Testing second-order perturbation theory for a Coulomb-plus-linear potential in three dimensions

(a) A particle in three dimensions has H = −∇² + V with V = r − 6/r (ħ²/2m = 1). E₀ is its lowest energy with angular momentum ℓ = 2. Let C be the energy through second order in P = r. First order is too high and the second-order term is negative, which suggests E₀ ≥ C. Prove or refute this.
(b) As in (a), with V = r − 8/r and ℓ = 3.

Bounds are rounded outwards (lower ones down, upper ones up). Gaps and percentages come from the rounded numbers as printed.

(a) Writing ψ = r²Yf(r), with Y a spherical harmonic, makes f a radial function in 7 dimensions, with ∇²f = f″ + 6f′/r and weight r⁶.

Without P the state is φ = e^(−r), at energy −1. Averaging over the normalized φ², ⟨rⁿ⁺¹⟩/⟨rⁿ⟩ = (n + 7)/2, so ⟨r⟩ = 7/2, ⟨r²⟩ = 14 and ⟨r³⟩ = 63. Then the first order is ⟨r⟩ = 7/2. The correction gφ solves −∇²g + 2g′ = 7/2 − r, and matching powers gives g = −r²/4. The second order is
  ⟨g(P − 7/2)⟩ = ⟨−r³/4 + 7r²/8⟩ = −63/4 + 49/4 = −7/2
so C = −1 + 7/2 − 7/2 = −1.

For real W(r), integrating ‖f′ + Wf‖² by parts gives H = A†A + U, with A = d/dr + W and U = V + div W − W², where div W = W′ + 6W/r (it is enough to treat f that vanish near r = 0). As A†A ≥ 0, E₀ ≥ inf U, and a number lies under U if the difference can be written with no negative term. With W = a, U = r − a² + (6a − 6)/r, and inf U is largest near a = 1.59. For W = 3/2,
  div W = 9/r and W² = 9/4
  U = r − 9/4 + 3/r
  r(U − 6/5) = r² − 69r/20 + 3 = (r − 69/40)² + 39/1600 ≥ 0
so E₀ ≥ 6/5 = 1.2. That exceeds C, so the claim is true here.

Upper bound. The mean energy of any trial state is at least E₀. Take f = φ = r^(2/3) e^(−2r), so that f′/φ = 2/(3r) − 2. Averaging over the normalized φ², ⟨rⁿ⁺¹⟩/⟨rⁿ⟩ = (3n + 25)/12, so ⟨1/r²⟩ = 72/209, ⟨1/r⟩ = 6/11 and ⟨r⟩ = 25/12. Then
  kinetic = ⟨4 − 8/(3r) + 4/(9r²)⟩ = 4 − 16/11 + 32/209 = 564/209
  potential = ⟨r − 6/r⟩ = 25/12 − 36/11 = −157/132
and E₀ ≤ 564/209 − 157/132 = 3785/2508 < 1.51.

So 1.20 ≤ E₀ ≤ 1.51, a gap of 12% of the kinetic energy (2.66). Numerically (uncertified) E₀ ≈ 1.502. On the same scale the lower bound misses it by 11%, and the upper by 0.30%. C = −1 lies below the numerical E₀ by 94% of that scale.

(b) Writing ψ = r³Yf(r), with Y a spherical harmonic, makes f a radial function in 9 dimensions, with ∇²f = f″ + 8f′/r and weight r⁸.

Without P the state is φ = e^(−r), at energy −1. Averaging over the normalized φ², ⟨rⁿ⁺¹⟩/⟨rⁿ⟩ = (n + 9)/2, so ⟨r⟩ = 9/2, ⟨r²⟩ = 45/2 and ⟨r³⟩ = 495/4. Then the first order is ⟨r⟩ = 9/2. The correction gφ solves −∇²g + 2g′ = 9/2 − r, and matching powers gives g = −r²/4. The second order is
  ⟨g(P − 9/2)⟩ = ⟨−r³/4 + 9r²/8⟩ = −495/16 + 405/16 = −45/8
so C = −1 + 9/2 − 45/8 = −17/8 = −2.125.

For real W(r), integrating ‖f′ + Wf‖² by parts gives H = A†A + U, with A = d/dr + W and U = V + div W − W², where div W = W′ + 8W/r (it is enough to treat f that vanish near r = 0). With W = a, U = r − a² + (8a − 8)/r, and inf U is largest near a = 1.70. For W = 3/2,
  div W = 12/r and W² = 9/4
  U = r − 9/4 + 4/r
  r(U − 7/4) = r² − 4r + 4 = (r − 2)² ≥ 0
so E₀ ≥ 7/4 = 1.75. That exceeds C, so the claim is true here.

Upper bound. Take f = φ = r^(4/3) e^(−7r/3), so that f′/φ = 4/(3r) − 7/3. Averaging over the normalized φ², ⟨rⁿ⁺¹⟩/⟨rⁿ⟩ = (3n + 35)/14, so ⟨1/r²⟩ = 49/232, ⟨1/r⟩ = 7/16 and ⟨r⟩ = 5/2. Then
  kinetic = ⟨49/9 − 56/(9r) + 16/(9r²)⟩ = 49/9 − 49/18 + 98/261 = 539/174
  potential = ⟨r − 8/r⟩ = 5/2 − 7/2 = −1
and E₀ ≤ 539/174 − 1 = 365/174 < 2.098.

So 1.750 ≤ E₀ ≤ 2.098, a gap of 12% of the kinetic energy (2.99). Numerically (uncertified) E₀ ≈ 2.0913. On the same scale the lower bound misses it by 11%, and the upper by 0.22%. C = −2.125 lies below the numerical E₀ by 141% of that scale.